A one-dimensional cluster A₃B₂ with contact forces

The real line holds three bosons A of mass 5 and two bosons B of mass 4. H = Σpᵢ²/2mᵢ + Σgᵢⱼδ(xᵢ − xⱼ) over ten pairs (ħ = 1), where g(AA) = 0, g(AB) = −2 and g(BB) = −1. Is A₃B₂ stable, and where is the bottom E of its spectrum?

Decimal bounds, including those on the margin of stability, are rounded outwards (lower ones down, upper ones up). Percentages come from the printed bounds.

A pair of reduced mass μ has the cusp exp(−κ|x|), with κ = −μg: κ(AA) = 0 × 5/2 = 0, κ(AB) = 2 × 20/9 = 40/9 and κ(BB) = 1 × 2 = 2. So AB is bound at −½ × 40/9 × 2 = −40/9 and B₂ is bound at −½ × 2 × 1 = −1.

Hall–Post: the internal kinetic energy is the sum of the pairs' relative ones with weights (mᵢ + mⱼ)/23, and each weight divides that pair's energy. That gives E ≥ −6 × (40/9)/(9/23) − 1/(8/23) = −15341/216 ≥ −71.0232.

Barta: E is at least the least Hψ/ψ of any positive ψ. The product ψ of the ten cusps cancels every δ, and decays in each gap at the rate a = Σκ of the pairs spanning it. With vᵢ = −∂ᵢ ln ψ/mᵢ, the six orderings up to reflection have
ordering | a | v | Hψ/ψ = −Σ½mv² | probability, rounded to sum to 1
AAABB | 80/9, 160/9, 80/3, 46/3 | −16/9, −16/9, −16/9, 17/6, 23/6 | −640/81 − 640/81 − 640/81 − 289/18 − 529/18 = −1867/27 | 0.0992
AABAB | 80/9, 160/9, 46/3, 46/3 | −16/9, −16/9, 11/18, 0, 23/6 | −640/81 − 640/81 − 121/162 − 529/18 = −3721/81 | 0.1725
AABBA | 80/9, 160/9, 46/3, 80/9 | −16/9, −16/9, 11/18, 29/18, 16/9 | −640/81 − 640/81 − 121/162 − 841/162 − 640/81 = −2401/81 | 0.2977
ABAAB | 80/9, 46/3, 46/3, 46/3 | −16/9, −29/18, 0, 0, 23/6 | −640/81 − 841/162 − 529/18 = −1147/27 | 0.2001
ABABA | 80/9, 46/3, 46/3, 80/9 | −16/9, −29/18, 0, 29/18, 16/9 | −640/81 − 841/162 − 841/162 − 640/81 = −707/27 | 0.1725
BAAAB | 46/3, 46/3, 46/3, 46/3 | −23/6, 0, 0, 0, 23/6 | −529/18 − 529/18 = −529/9 | 0.0580
The least value, in AAABB, proves E ≥ −1867/27 ≥ −69.1482. The probabilities go as 1/Πa, halved for ABABA and BAAAB with no separate mirror image, and averaging with their unrounded values gives E ≤ −40.0351.

The v need not be a gradient. Squaring ∂ᵢ + mᵢvᵢ proves E ≥ −max Σ½mv² whenever the separation speeds of two neighbours, before and after their exchange, add up to at least −2g: 0 for AA, 4 for AB and 2 for BB. The optimum rounds to this, with v reversed and negated in mirror images.
ordering | v | Σ½mv²
AAABB | −1.38, −1.38, −1.38, 2.1, 3.1 | 42.323
AABAB | −1.84, −1.84, 0.21, 0.73, 3.47 | 42.43025
AABBA | −2.03, −2.03, 0.39, 1.39, 2.65 | 42.32915
ABAAB | −2.3, −1.55, 0.4, 0.4, 3.43 | 42.3598
ABABA | −2.55, −1.58, 0, 1.58, 2.55 | 42.4981
BAAAB | −3.25, 0, 0, 0, 3.25 | 42.25
In AABBA, for instance, AA has 2 × 0 = 0, AB has 2.42 + 1.58 = 4 with ABABA, BB has 2 × 1 = 2 and BA has 1.26 + 2.74 = 4 with AABAB. Hence E ≥ −42.4981.

For an upper bound, let the rate in a gap depend freely on the two groups that it separates: a = 10.6 for A–A₂B₂, 14 for B–A₃B, 18.6 for A₂–AB₂, 16.6 for AB–A₂B and 23.9 for B₂–A₃.
ordering | probability | v | Σ½mv² | contacts Σga
AAABB | 0.1311 | −2.12, −1.6, −1.06, 2.475, 3.5 | 57.20 | −47.8 − 14 = −61.8
AABAB | 0.1887 | −2.12, −1.6, 0.5, 0.52, 3.5 | 43.31 | −37.2 − 33.2 − 28 = −98.4
AABBA | 0.2492 | −2.12, −1.6, 0.5, 1.5, 2.12 | 33.87 | −37.2 − 16.6 − 21.2 = −75
ABAAB | 0.2114 | −2.12, −1.5, 0, 0.52, 3.5 | 40.91 | −21.2 − 33.2 − 28 = −82.4
ABABA | 0.1396 | −2.12, −1.5, 0, 1.5, 2.12 | 31.47 | −21.2 − 33.2 − 33.2 − 21.2 = −108.8
BAAAB | 0.0800 | −3.5, −0.52, 0, 0.52, 3.5 | 50.35 | −28 − 28 = −56
The unrounded entries give E ≤ −41.2659, and sums of 3, 8 and 24 such functions, with identical particles told apart and then symmetrized, give −41.5014, −41.6212 and −41.6705 (7.1 s).

Against E ≤ −41.6705, relative gaps are 70% for Hall–Post, 66% for Barta and 1.7% for the unrounded v, whose bound is −42.3667 (20 ms). Uncertified, the optimum's multipliers (and the trial state) give probability 0.212 (0.232) to AABBA, 0.210 (0.212) to ABAAB and 0.202 (0.199) to AABAB, the trial state's three likeliest orderings, while ⟨δ⟩ is 4.42 (4.72) for AA, 6.55 (6.44) for AB and 6.09 (6.01) for BB.

The same bound on the fragments gives thresholds of at least −26.5985 for A + A₂B₂, at least −15.4571 for B + A₃B, at least −14.1513 for AB + A₂B, at least −12.4905 for A₂ + AB₂ and −1 for B₂ + A₃. So A₃B₂ is stable, by at least 15.0720, or about 36% of |E|.